An acceptor in a spherical valence band without spin–orbit coupling under uniaxial strain

The Luttinger parameters are γ₁ = 1 and γ₂ = γ₃ = −0.2. With spin-1 matrices J, in effective atomic units, H = 0.1p² + 0.6(p·J)² + 0.25J_z² − 1/r. Enclose E, the lowest level with F_z = L_z + J_z = 1 and odd parity, in the 3D continuum.

Bounds are rounded outwards (lower ones down, upper ones up). Gaps and percentages come from the printed numbers.

The bands' inverse masses are 1.4 and 0.2. At p = 0 the states J_z = 1, 0, −1 have energies 0.25, 0 and 0.25, so the lowest edge is E₀ = 0. The kinetic energy is ½p·Gp for a 9×9 matrix G, whose symmetric choice has eigenvalues −1, 0.8 (×5) and 2 (×3). The momenta commute, so 0.6iε_abc J_c can be added to G_ab for free, which makes them 0.2 (×6) and 2.6 (×3).

The kinetic energy is at least 0.1p², and the sector's lowest Coulomb level has n = 2, so E ≥ −1/(2·0.2·2²) ≥ −0.6250. From above, the trial function r e^(−λr) with nℓ, m, spin = 2p, 1, 0 has ⟨H⟩ = 0.58λ² − 0.5λ, and λ = 0.43 gives E ≤ −0.1077.

To prove E ≥ ε, show that H − ε has no negative eigenvalue. For a share t of the kinetic energy, write H − ε = [t(p² + λ²)/2 − 1/r] + W. The bracket is diagonal in the Sturmians, which are Coulomb functions with the common exponent λ and ⟨1/r⟩ = 1. Its entries are tλn − 1, with n = radial nodes + ℓ + 1, so only the first few are negative. W is a sum of squares ‖Xψ‖². Projecting each Xψ on a few Sturmians can only lower it, and leaves a finite matrix (Bazley–Fox).

Take t = 0.19, λ = 1.95 and ε = −0.3613, so that W = ½p·(G − 0.19)p + diag(0.2500625, 0.0000625, 0.2500625). Drop the last term, which is positive. Let c₁ to c₉ be ψ's coefficients on (nℓ, m, spin) = (2p, 1, 0), (2p, 0, 1), (3p, 1, 0), (3p, 0, 1), (4p, 1, 0), (4p, 0, 1), (4f, 2, −1), (4f, 1, 0), (4f, 0, 1). The bracket is nonnegative on all others, and on these it gives
  −0.259c₁² − 0.259c₂² + 0.1115c₃² + 0.1115c₄² + 0.482c₅² + 0.482c₆² + 0.482c₇² + 0.482c₈² + 0.482c₉².
Projected on n ≤ 3, the term in p·(G − t)p adds
  1.707(c₁ − 0.3046c₂ + 0.2303c₃ − 0.2284c₄ − 0.1706c₅ − 0.04816c₆ − 0.3956c₇ + 0.3539c₈ − 0.2167c₉)²
  + 1.549(c₂ − 0.1745c₃ + 0.1772c₄ − 0.1103c₅ − 0.2042c₆ − (45√3/137)c₇ + 0.5089c₈ − 0.3116c₉)²
  + 1.042(c₃ − 0.9907c₄ + (√10/5)c₅ − 0.6265c₆ + 0.001774c₇ − 0.001587c₈ + 9.719e-4 c₉)²
  + 0.01939(c₄ + (√10/5)c₆ + (8√3/73)c₇ − 0.1698c₈ + 0.1040c₉)²
  + 0.5899(c₅ − (120/121)c₆)²
  + 0.009710(c₆)²
  + 1.000(c₇ + 0.4263c₈ − 1.062c₉)²
  + 0.03635(c₈ − 0.8259c₉)²
  + 0.03510(c₉)².
The sum has the diagonal 1.45, 1.45, 1.29, 1.29, 1.56, 1.56, 2.25, 1.32, 1.90. Eliminating c₉ down to c₁ gives the pivots 1.90, 0.927, 1.71, 1.51, 0.859, 0.985, 0.227, 0.770, 0.030. With no negative pivots, E ≥ −0.3613.

Now every square is projected on n ≤ N + 1 and ℓ ≤ max ℓ + 1. The upper bound is Rayleigh–Ritz's on n ≤ N, with its own λ, and both are checked in interval arithmetic.
N | max ℓ | functions | λ | t | lower | upper | gap/binding | seconds, given λ
2 | 1 | 2 | 1.8 | 0.19 | −0.308 | −0.10 | 0.92 | 0.09
3 | 2 | 4 | 1.6 | 0.198 | −0.259 | −0.11 | 0.66 | 0.2
4 | 3 | 9 | 1.6 | 0.18 | −0.2351 | −0.210 | 0.11 | 0.1
6 | 5 | 22 | 1.6 | 0.177 | −0.2270 | −0.2241 | 0.013 | 0.1
8 | 6 | 38 | 1.6 | 0.176 | −0.22600 | −0.22525 | 0.0033 | 0.1
11 | 7 | 74 | 2 | 0.11 | −0.225715 | −0.225596 | 5.3e-4 | 0.1
15 | 8 | 118 | 2.5 | 0.072 | −0.225646 | −0.2256285 | 7.8e-5 | 0.2
21 | 9 | 220 | 3 | 0.05 | −0.2256353 | −0.22563372 | 7.0e-6 | 0.2
29 | 11 | 386 | 3 | 0.05 | −0.22563418 | −0.22563398 | 8.9e-7 | 0.6
The binding energy obeys 0.22563398 ≤ −E ≤ 0.22563418, and relative gaps use its lower end. The earlier lower bounds fall short of the best upper one by 177% (heaviest mass) and 60% (the worked projection).

Keeping only the lowest angular momenta, at N = 15 and the same λ, with t searched afresh:
max ℓ | its weight in ψ at N = 29 (uncertified) | lower | upper
1 | 0.5931 | −0.33 | −0.11
3 | 0.3948 | −0.2296 | −0.2205
5 | 0.0119 | −0.225702 | −0.22552

The best Ritz function's moments (uncertified), with the first trial's in brackets, are ⟨1/r⟩ ≈ 0.618 (0.215), ⟨r⟩ ≈ 2.18 (5.81), ⟨p²⟩ ≈ 2.60 (0.185), ⟨J_z⟩ ≈ 0.0808 (0) and ⟨J_z²⟩ ≈ 0.334 (0).

Varying the coefficient of J_z²:
coefficient of J_z² | binding at least | at most
0 | 0.33661 | 0.33663
0.125 | 0.27431 | 0.27434
0.25 | 0.22563 | 0.22564
0.5 | 0.16761 | 0.16762
1 | 0.13591 | 0.13593

The sector's lowest level of H + gJ_z² is concave in g, and its slope is the mean ⟨J_z²⟩. So the chords between lower bounds at ±g and E ≤ −0.22563398 enclose that mean.
g | lower at g | lower at −g | mean ≥ | ≤
0.07 | −0.20438554 | −0.25119247 | 0.303 | 0.366
0.007 | −0.22331718 | −0.22799441 | 0.3309 | 0.3373
0.0008 | −0.22536719 | −0.22590173 | 0.3334 | 0.3347